A moment bootstrap for the site-dependent Hubbard model on the decorated honeycomb lattice at n = 1

Spin-½ electrons move on an infinite two-dimensional lattice with sites A, B, C, D and E in each cell. Each cell's bonds, with the far end's cell offset in brackets, are A–C, B–C, B–D, B–E, D–A(1,0), E–A(0,1). Coordination numbers are 3 for A and B, and 2 for C, D and E.

  H = −Σ_bonds t T_ij + Σ_sites (U/2) q_i²,

with T_ij = Σ_σ (c†_iσ c_jσ + h.c.) and q_i = n_i − 1. Here t = 1; U = 8 on A and B; U = −4 on C, D and E. There is n = 1 electron per site, and e is the ground-state energy per site. Which families of operators raise the lower bound on e most?

Bounds on e are rounded outwards (lower ones down, upper ones up). Gaps and percentages come from the rounded bounds.

For any operators O_a, the matrix ⟨O_a† O_b⟩ is positive semidefinite. The expectation values (moments) of a ground state averaged over the symmetries of H, particle–hole included, obey this. So the least energy of all symmetric moments that do, and that have the given density, is a lower bound, which a sum of squares certifies. Sites are named by position, so B10 is site B of cell (1,0). The equations of motion
  [c↑(A11), H] = −[c↑(D01) + c↑(E10) + c↑(C11)] + 8(n↓(A11) − ½) c↑(A11),
  [c↑(C00), H] = −[c↑(A00) + c↑(B00)] − 4(n↓(C00) − ½) c↑(C00)
suggest which O to try.

Positive density matrices on single bonds, kept throughout, give e ≥ −2.2084. At that optimum the amplitudes g = ⟨c†_i↑ c_j↑⟩ around site A have Σg² = 3 × 0.4983² ≈ 0.745, above Pauli's limit ⟨n↑⟩(1 − ⟨n↑⟩) = 0.500 × 0.500 ≈ 0.250. Operators are taken from windows: those of radius 0 to 5, counted in bonds, around the site A00 hold 1, 4, 7, 13, 19 and 31 sites. Taking as O every c_i and c†_i in the largest window gives −1.8501. That optimum has Σg² = 3 × 0.2735² ≈ 0.224. The site is empty, spin up, spin down or doubly occupied with probabilities 0.108, 0.392, 0.392 and 0.108, for which Cauchy–Schwarz allows 0.392(√0.108 + √0.108)² ≈ 0.169, so no state has these moments. Adding b_iσ = (2n_i,−σ − 1)c_iσ gives −1.7332. With windows of radius 0, 1, 2, 3 and 5 this bound is −2.2084, −1.7811, −1.7457, −1.7349 and −1.7332.

Upper bounds come from trial states. Uncorrelated sites, filled at random so as to minimize just the on-site terms, have energy −1.2. A BCS state (on-site pair amplitudes up to 0.40, local spins up to 0.45, hardly any net spin, densities that differ by up to 1.38 on equivalent sites) gives e ≤ −1.4180. Separate strips holding 17/18 of the bonds, in matrix-product states of bond dimension 120, give e ≤ −1.4460. A gap is the distance from a lower bound to −1.4460, relative to the energy −1.2 + 1.4460 = 0.2460 gained over the uncorrelated sites.

Each round now tries every remaining family and keeps the best. One-site operators fill the window of radius 5, and the others that of radius 4, which has 18 bonds. Here a pair i, j is a bond; a triple i, j, k is any three connected sites; l is two bonds from i; S is the spin. Adjoints and all spin components are included. The 4-site ρ is the density matrix of the sites B00 C00 D00 E00. A ground state also has ⟨[H, O]⟩ = 0, which is tried for number-conserving O of low degree whose equation needs no new moments. Trials above a size limit were skipped. Each entry is the rise of the rounded lower bound, in percent of the distance 0.2872 from −1.7332 to the upper bound, and 0 stands for anything under 0.05.
family | new moments at first | round 1 | round 2 | round 3 | round 4 | round 5 | round 6
{n_i, n_i², S_i, c†_i c_j} | 200 | 1.8 | 7.3 | 0.6 | 0 | 0.1 | 0
{c_i c_i, c_i c_j} | 68 | 1.8 | 0 | 0 | 0 | 0.1 | 0
q_i c_j | 101 | 9.4 | 0.6 | 1.6 | 1.3 | 3.2 | kept
S_i c_j | 126 | 35.4 | 8.0 | kept | kept | kept | kept
c†_i c_j c_j | 101 | 8.8 | 1.0 | 3.3 | 1.7 | kept | kept
S_i S_j | 55 | 0 | 0 | 0 | 0 | 0 | 0
q_i q_j | 21 | 0 | 0 | 0 | 0 | 0 | 0
S_i b_j | 126 | 13.7 | 3.0 | 11.9 | kept | kept | kept
q_i b_j | 101 | 7.9 | 0 | 0.1 | 1.4 | 0.8 | 0.1
q_i q_j c_k | 273 | 0 | 0.1 | 0.1 | 0.4 | 0.9 | not tried
c†_i c_l | 112 | 0 | 0 | 0 | 0 | 0 | 0
S_i c_l | 178 | 4.3 | 3.1 | 5.6 | 1.0 | 1.0 | 1.6
4-site ρ | 105 | 36.4 | kept | kept | kept | kept | kept
⟨[H, O]⟩ = 0 | 0 | 0 | 0.1 | 0.3 | 0.4 | 0.9 | 0.4
Once S_i c_j is in, the gain from S_i b_j grows from 3.0% to 11.9%. Once 4-site ρ is in, the gain from {n_i, n_i², S_i, c†_i c_j} grows from 1.8% to 7.3%. Most of what S_i c_j offered in round 1 is also supplied by 4-site ρ. Most of what S_i b_j offered in round 1 is also supplied by 4-site ρ.

In the ladder each row adds to those above it. The last columns are some uncertified means at one optimum. Sums and limits use their unrounded values.
added | moments | largest matrix | seconds for this solve alone | lower bound | gap | q_i² on A and B | q_i² on C, D and E | T_ij | S_i·S_j | Σg² | its Cauchy–Schwarz limit
bonds only | 8 | 4 | <0.1 | −2.2084 | 310% | 0.458 | 0.458 | 1.993 | −0.406 | 0.745 | 0.248
c_i | 18 | 31 | <0.1 | −1.8501 | 164% | 0.215 | 0.735 | 1.094 | −0.169 | 0.224 | 0.169
b_i | 53 | 62 | <0.1 | −1.7332 | 117% | 0.187 | 0.831 | 0.863 | −0.058 | 0.140 | 0.152
4-site ρ | 158 | 62 | 0.1 | −1.6287 | 74% | 0.248 | 0.746 | 0.941 | −0.158 | 0.166 | 0.186
S_i c_j | 280 | 98 | 0.3 | −1.6058 | 65% | 0.226 | 0.774 | 0.865 | −0.120 | 0.140 | 0.175
S_i b_j | 501 | 134 | 0.8 | −1.5716 | 51% | 0.221 | 0.781 | 0.823 | −0.090 | 0.127 | 0.172
c†_i c_j c_j | 699 | 170 | 1 | −1.5667 | 49% | 0.218 | 0.781 | 0.815 | −0.089 | 0.125 | 0.170
q_i c_j | 945 | 206 | 2 | −1.5576 | 45% | 0.208 | 0.776 | 0.798 | −0.087 | 0.119 | 0.164
S_i c_l | 1487 | 248 | 5 | −1.5529 | 43% | 0.202 | 0.780 | 0.784 | −0.084 | 0.115 | 0.161
A spin with three neighbours has Σ_j S_i·S_j ≥ −1.25. In the row 'bonds only', site A holds a spin with probability 0.542, which allows −0.678, yet the sum is −1.218. The later rows respect this to 0.01 at that site.

From the bound −1.5529 after round 6, leaving out c_i costs 0.0349; b_i costs 0.0337; S_i b_j costs 0.0189; 4-site ρ costs 0.0139; c†_i c_j c_j costs 0.0120; q_i c_j costs 0.0110; S_i c_j costs 0.0057; S_i c_l costs 0.0047.

The gap 0.1069 of the best bound splits among the terms of H by the difference of their uncertified means:
term | coefficient per site | mean in the bound | in the best trial state | part of the gap
q_i² on A and B | 1.6 | 0.2023 | 0.1678 | −0.055
q_i² on C, D and E | −1.2 | 0.7798 | 0.8120 | −0.039
T_ij | −1.2 | 0.7840 | 0.6168 | 0.201

Result: −1.5529 ≤ e ≤ −1.4460, a gap of 43%. The best mean-field energy found, −1.4180, is too high by 0.0280 to 0.1349.